A one-dimensional mixture of three Bose gases and one Fermi gas with contact repulsion

Spinless particles fill an infinite line, with ħ = 1, total density 1 and pair potentials λc δ(x − x′). We bound the ground-state energy per particle, E, at λ = 0.02, 0.1, 1 and 2.

Species | Density | Mass | c with A | c with B | c with C | c with D
A (boson) | 0.3 | 1 | 4 | 3 | 3 | 1
B (boson) | 0.2 | 1 | 3 | 4 | 2 | 2
C (boson) | 0.3 | 1 | 3 | 2 | 4 | 2
D (fermion) | 0.2 | 1 | 1 | 2 | 2 | –

Bounds on E and e(γ) are rounded outwards (lower ones down, upper ones up). Gaps come from the printed numbers.

A Lieb–Liniger gas of density n, inverse mass μ and coupling g has the energy density μn³e(γ)/2, with γ = g/(μn). Here e rises from γ at weak coupling to π²/3, and is enclosed from its integral equation, at the unrounded γ. The lowest state of any symmetry is bosonic, so this is a lower bound for any set of species that share μ and g. Split H into such pieces, where the μ's of those that hold a species add to at most its 1/mass, and the g's of those that hold a pair to at most its λc. The pieces' energies add to a lower bound. Like fermions never meet, so their coupling counts as ∞.

λ | Piece | n | μ | g | γ | e(γ) ≥ | Energy
0.02 | ABCD | 1 | 0.067 | 0.02 | 0.299 | 0.2350 | 0.007873
0.02 | ABC | 0.8 | 0.41 | 0.02 | 0.0610 | 0.05482 | 0.005754
0.02 | AB | 0.5 | 0.23 | 0.02 | 0.174 | 0.1450 | 0.002084
0.02 | AC | 0.6 | 0.293 | 0.02 | 0.114 | 0.09831 | 0.003111
0.02 | BD | 0.4 | 0.022 | 0.02 | 2.27 | 1.141 | 0.000803
0.02 | CD | 0.5 | 0.03 | 0.02 | 1.33 | 0.7923 | 0.001486
0.02 | D | 0.2 | 0.881 | ∞ | ∞ | 3.289 | 0.011590
So E ≥ 0.03270.
0.1 | ABCD | 1 | 0.24 | 0.1 | 0.417 | 0.3136 | 0.03763
0.1 | ABC | 0.8 | 0.34 | 0.1 | 0.368 | 0.2817 | 0.02452
0.1 | AB | 0.5 | 0.18 | 0.1 | 1.11 | 0.6923 | 0.00779
0.1 | AC | 0.6 | 0.235 | 0.1 | 0.709 | 0.4878 | 0.01238
0.1 | BD | 0.4 | 0.11 | 0.1 | 2.27 | 1.141 | 0.00402
0.1 | CD | 0.5 | 0.15 | 0.1 | 1.33 | 0.7923 | 0.00743
0.1 | D | 0.2 | 0.5 | ∞ | ∞ | 3.289 | 0.00658
So E ≥ 0.1003.
1 | ABCD | 1 | 0.4 | 1 | 2.50 | 1.211 | 0.2422
1 | ABC | 0.8 | 0.27 | 1 | 4.63 | 1.705 | 0.1178
1 | AB | 0.5 | 0.15 | 1 | 13.3 | 2.501 | 0.0234
1 | AC | 0.6 | 0.17 | 1 | 9.80 | 2.296 | 0.0422
1 | BD | 0.4 | 0.17 | 1 | 14.7 | 2.560 | 0.0139
1 | CD | 0.5 | 0.155 | 1 | 12.9 | 2.481 | 0.0240
1 | D | 0.2 | 0.275 | ∞ | ∞ | 3.289 | 0.0036
So E ≥ 0.467.
2 | ABCD | 1 | 0.53 | 2 | 3.77 | 1.536 | 0.4070
2 | ABC | 0.8 | 0.31 | 2 | 8.06 | 2.152 | 0.1708
2 | AB | 0.5 | 0.056 | 2 | 71.4 | 3.113 | 0.0109
2 | AC | 0.6 | 0.099 | 2 | 33.7 | 2.932 | 0.0313
2 | BD | 0.4 | 0.099 | 2 | 50.5 | 3.044 | 0.0096
2 | CD | 0.5 | 0.056 | 2 | 71.4 | 3.113 | 0.0109
2 | D | 0.2 | 0.315 | ∞ | ∞ | 3.289 | 0.0041
So E ≥ 0.644.

From above, a group of species shares one Lieb–Liniger wavefunction, with μ averaged over its particles and g over its pairs. Groups that overlap are independent, and add the mean field λc n n′ for each two of their species. Separate domains divide the line; n is then the density inside one, and its energy is weighted by its share.

λ | Group | Domain (share) | n | μ | g | γ | e(γ) ≤ | Energy
0.02 | ABC | 1 (1) | 0.8 | 1 | 0.063125 | 0.0789 | 0.06991 | 0.017897
0.02 | D | 1 (1) | 0.2 | 1 | ∞ | ∞ | 3.290 | 0.013160
Mean field adds 0.005200, so E ≤ 0.03626.
0.1 | ABC | 1 (1) | 0.8 | 1 | 0.315625 | 0.395 | 0.2994 | 0.07665
0.1 | D | 1 (1) | 0.2 | 1 | ∞ | ∞ | 3.290 | 0.01316
Mean field adds 0.02600, so E ≤ 0.1159.
1 | A | 1 (0.48) | 0.625 | 1 | 4 | 6.40 | 1.972 | 0.1155
1 | D | 1 (0.48) | 5/12 | 1 | ∞ | ∞ | 3.290 | 0.0571
1 | BC | 2 (0.52) | 25/26 | 1 | 3.04 | 3.16 | 1.394 | 0.3222
Mean field adds 0.1250, so E ≤ 0.620.
2 | A | 1 (0.47) | 30/47 | 1 | 8 | 12.5 | 2.463 | 0.1505
2 | D | 1 (0.47) | 20/47 | 1 | ∞ | ∞ | 3.290 | 0.0596
2 | BC | 2 (0.53) | 50/53 | 1 | 6.08 | 6.44 | 1.977 | 0.4399
Mean field adds 0.2553, so E ≤ 0.906.

Method | λ = 0.02 | λ = 0.1 | λ = 1 | λ = 2
E ≥, pieces of one species (0.04 s per λ) | 0.02011 | 0.0387 | 0.091 | 0.102
E ≥, pieces of up to two species (0.1 s) | 0.02771 | 0.0727 | 0.278 | 0.343
E ≥, pieces of up to three species (0.1 s) | 0.03230 | 0.0973 | 0.432 | 0.573
E ≥, pieces of up to four species (0.2 s) | 0.03270 | 0.1003 | 0.467 | 0.644
E ≤, all independent | 0.03672 | 0.1218 | 0.922 | 1.763
E ≤, one group | 1.64494 | 1.6450 | 1.645 | 1.645
E ≤, all apart | 0.09498 | 0.2491 | 0.906 | 1.163
E ≤, best grouping | 0.03626 | 0.1159 | 0.620 | 0.906
best gap/upper bound | 9.8% | 13% | 25% | 29%